Cutting a C₂₄H₁₆ hydrocarbon with five hexagons into fragments: lower bounds in the extended Hubbard model

The molecule is C₂₄H₁₆, with the SMILES C=C1C2=CC=CC=C2C2=CC=CC3=C2C1=CC(C1=CC=CC=C1)=C3. Its 24 carbons, numbered in that order, have one π orbital each, and the 28 bonds are 1–2–…–23, 2–15, 3–8, 9–14, 13–24, 17–24 and 18–23. The Hamiltonian is H = −t Σ hᵢⱼ + U Σ nᵢ↑nᵢ↓ + V Σ (nᵢ − 1)(nⱼ − 1), where hᵢⱼ = Σσ (c†ᵢσ cⱼσ + h.c.) hops along a bond. Here t = 1, U = 3 and V = 1 on the bonds, so energies are in units of t.

We bound E₀, the lowest energy of this finite lattice model with 24 π electrons, using interacting pieces of at most six atoms.

Bounds are rounded outwards (lower ones down, upper ones up, after a tiny safety margin that can shift even round values). Gaps and percentages come from the printed numbers.

From above, the best determinant found, which breaks spin symmetry with |n↑ − n↓| up to 0.59, gives −20.552 and a matrix-product state of bond dimension 300 gives E₀ ≤ −22.496, with a hopping energy of −31.5. For a lower bound, put xᵢ = nᵢ − 1 and qᵢ = xᵢ²/2. Since Σxᵢ = 0, the on-site terms equal 3Σqᵢ. If H is cut into pieces, E₀ is at least the sum of their lowest eigenvalues, each taken over all electron numbers N and spins S (Anderson's bound).

Start with the bonds. Each term is shared equally among those of the 28 pieces that contain it. Like pieces share a row.

piece | how many | N, S | energy ≥
−h₁₂ + 3q₁ + q₂ + x₁x₂ | 1 | 2, 0 | −1.5616
−h₂₃ + q₂ + q₃ + x₂x₃ | 8 | 2, 0 | −2.0001
−h₃₄ + q₃ + (3/2)q₄ + x₃x₄ | 10 | 2, 0 | −1.8790
−h₄₅ + (3/2)(q₄ + q₅) + x₄x₅ | 9 | 2, 0 | −1.7656

So E₀ ≥ −1.5616 − 8×2.0001 − 10×1.8790 − 9×1.7656 = −52.2428. The pieces' ground states disagree: ⟨q₂⟩ is 0.189 in {1, 2} but 0.250 in {2, 15} (the symmetry-averaged trial state has 0.185). Moving a little of a term to the piece where it contributes the higher energy raises the sum.

The next table tunes the shares, then adds a free-electron piece that spans the whole graph (its minimum is −Σ|one-electron levels|), and then lets overlapping pieces trade terms Sᵢ·Sⱼ, xᵢxⱼ and longer hops that cancel in the sum. A piece that lies inside a larger one is dropped. A linking piece is a bond that those rings miss, with its neighbours if that makes at most six.

pieces | how many | atoms in each | equal | tuned | free piece | trades | gap/hopping energy | seconds
bonds | 28 | 2 | −52.25 | −52.15 | −32.23 | −32.23 | 31% | 1.6
stars (an atom and its neighbours) | 23 | 3–4 | −29.49 | −26.13 | −25.99 | −25.87 | 11% | 3.0
connected triples | 41 | 3 | −33.28 | −30.53 | −27.59 | −27.36 | 15% | 8.6
hexagons with linking pieces | 7 | 4–6 | −27.87 | −26.63 | −25.36 | −25.19 | 8.6% | 18
connected sets of four | 70 | 4 | −33.83 | −25.82 | −25.70 | −24.83 | 7.4% | 93
bonds with all their neighbours | 27 | 4–6 | −29.65 | −25.37 | −25.30 | −23.96 | 4.6% | 74

For the bonds with all their neighbours, the three steps remove 60%, 1% and 19% of the equal shares' gap. The connected sets of four end above the hexagons with linking pieces, although the latter have up to six atoms.

Here is a whole certificate on the hexagons with linking pieces, with the shares from the column “free piece” rounded. A piece's slack is its mean in the trial state less its bound.

piece | copies | N, S | energy ≥ | slack
−0.9h₁₂ − 0.6h₂₃ − 0.5h₂,₁₅ + 3(q₁ + q₂) + 0.3(q₃ + q₁₅) + x₁x₂ + x₂x₃ + 0.9x₂x₁₅ | 1 | 3, 1/2 or 5, 1/2 | −1.687 | 0.229
−0.1(h₃₈ + h₈₉ + h₁₄,₁₅) − 0.2h₉,₁₄ + 0.1(q₃ + q₁₅) + q₈ + 1.4q₉ + 0.9q₁₄ + 0.1(x₂x₁₅ + x₁₄x₁₅) + x₈x₉ + 0.4x₉x₁₄ | 1 | 6, 0 | −0.368 | 0.411
−0.6h₃₄ − 0.2h₃₈ − (h₄₅ + h₅₆) − 0.8h₆₇ − 0.5h₇₈ + 2.6q₃ + 3(q₄ + q₅ + q₆ + q₇) + 2q₈ + x₃x₄ + x₃x₈ + x₄x₅ + x₅x₆ + x₆x₇ + x₇x₈ | 1 | 6, 0 | −3.273 | 0.310
−0.5h₉,₁₀ − (h₁₀,₁₁ + h₁₁,₁₂) − 0.4h₁₂,₁₃ + 1.6q₉ + 3(q₁₀ + q₁₁ + q₁₂) + 1.2q₁₃ + 0.1q₁₄ + x₉x₁₀ + x₁₀x₁₁ + x₁₁x₁₂ + x₁₂x₁₃ + 0.6x₉x₁₄ + 0.2x₁₃x₁₄ | 1 | 6, 0 or 6, 1 | −2.392 | 0.260
−0.2h₁₃,₁₄ − 0.3(h₁₃,₂₄ + h₁₄,₁₅) − 0.5h₁₅,₁₆ − 0.4(h₁₆,₁₇ + h₁₇,₂₄) + 1.8q₁₃ + 2q₁₄ + 2.6(q₁₅ + q₁₆) − 0.2q₁₇ + 2.5q₂₄ + 0.8x₁₃x₁₄ + x₁₃x₂₄ + x₁₅x₁₆ + 0.9x₁₄x₁₅ + 0.3x₁₆x₁₇ + 0.2x₁₇x₂₄ | 1 | 6, 0 | −1.471 | 0.586
−0.4(h₁₆,₁₇ + h₁₇,₂₄) − 0.8h₁₇,₁₈ − 0.5(h₁₈,₁₉ + h₁₈,₂₃) + 0.4q₁₆ + 3.2q₁₇ + 2.9q₁₈ + 0.1(q₁₉ + q₂₃) + 0.5q₂₄ + 0.7x₁₆x₁₇ + x₁₇x₁₈ + 0.8x₁₇x₂₄ + 0.5(x₁₈x₁₉ + x₁₈x₂₃) | 1 | 6, 0 | −2.070 | 0.310
−0.4(h₁₈,₁₉ + h₁₈,₂₃) − (h₁₉,₂₀ + h₂₀,₂₁ + h₂₁,₂₂ + h₂₂,₂₃) + 0.1q₁₈ + 2.9(q₁₉ + q₂₃) + 3(q₂₀ + q₂₁ + q₂₂) + 0.5(x₁₈x₁₉ + x₁₈x₂₃) + x₁₉x₂₀ + x₂₀x₂₁ + x₂₁x₂₂ + x₂₂x₂₃ | 1 | 6, 0 | −4.261 | 0.119
−0.1(h₁₂ + h₁₈,₁₉ + h₁₈,₂₃) − 0.4(h₂₃ + h₃₄) − 0.5(h₂,₁₅ + h₇₈ + h₉,₁₀ + h₁₅,₁₆) − 0.7(h₃₈ + h₁₃,₂₄) − 0.2(h₆₇ + h₁₆,₁₇ + h₁₇,₁₈ + h₁₇,₂₄) − 0.9h₈₉ − 0.8(h₉,₁₄ + h₁₃,₁₄) − 0.6(h₁₂,₁₃ + h₁₄,₁₅) | 1 | free | −9.958 | 0.758

So E₀ ≥ −1.687 − 0.368 − 3.273 − 2.392 − 1.471 − 2.070 − 4.261 − 9.958 = −25.480. The slacks add up to 2.983, which is this certificate's gap up to rounding, and 25% of that lies in the free piece. The best entry in the table of all the cuts gives −23.96 ≤ E₀ ≤ −22.496.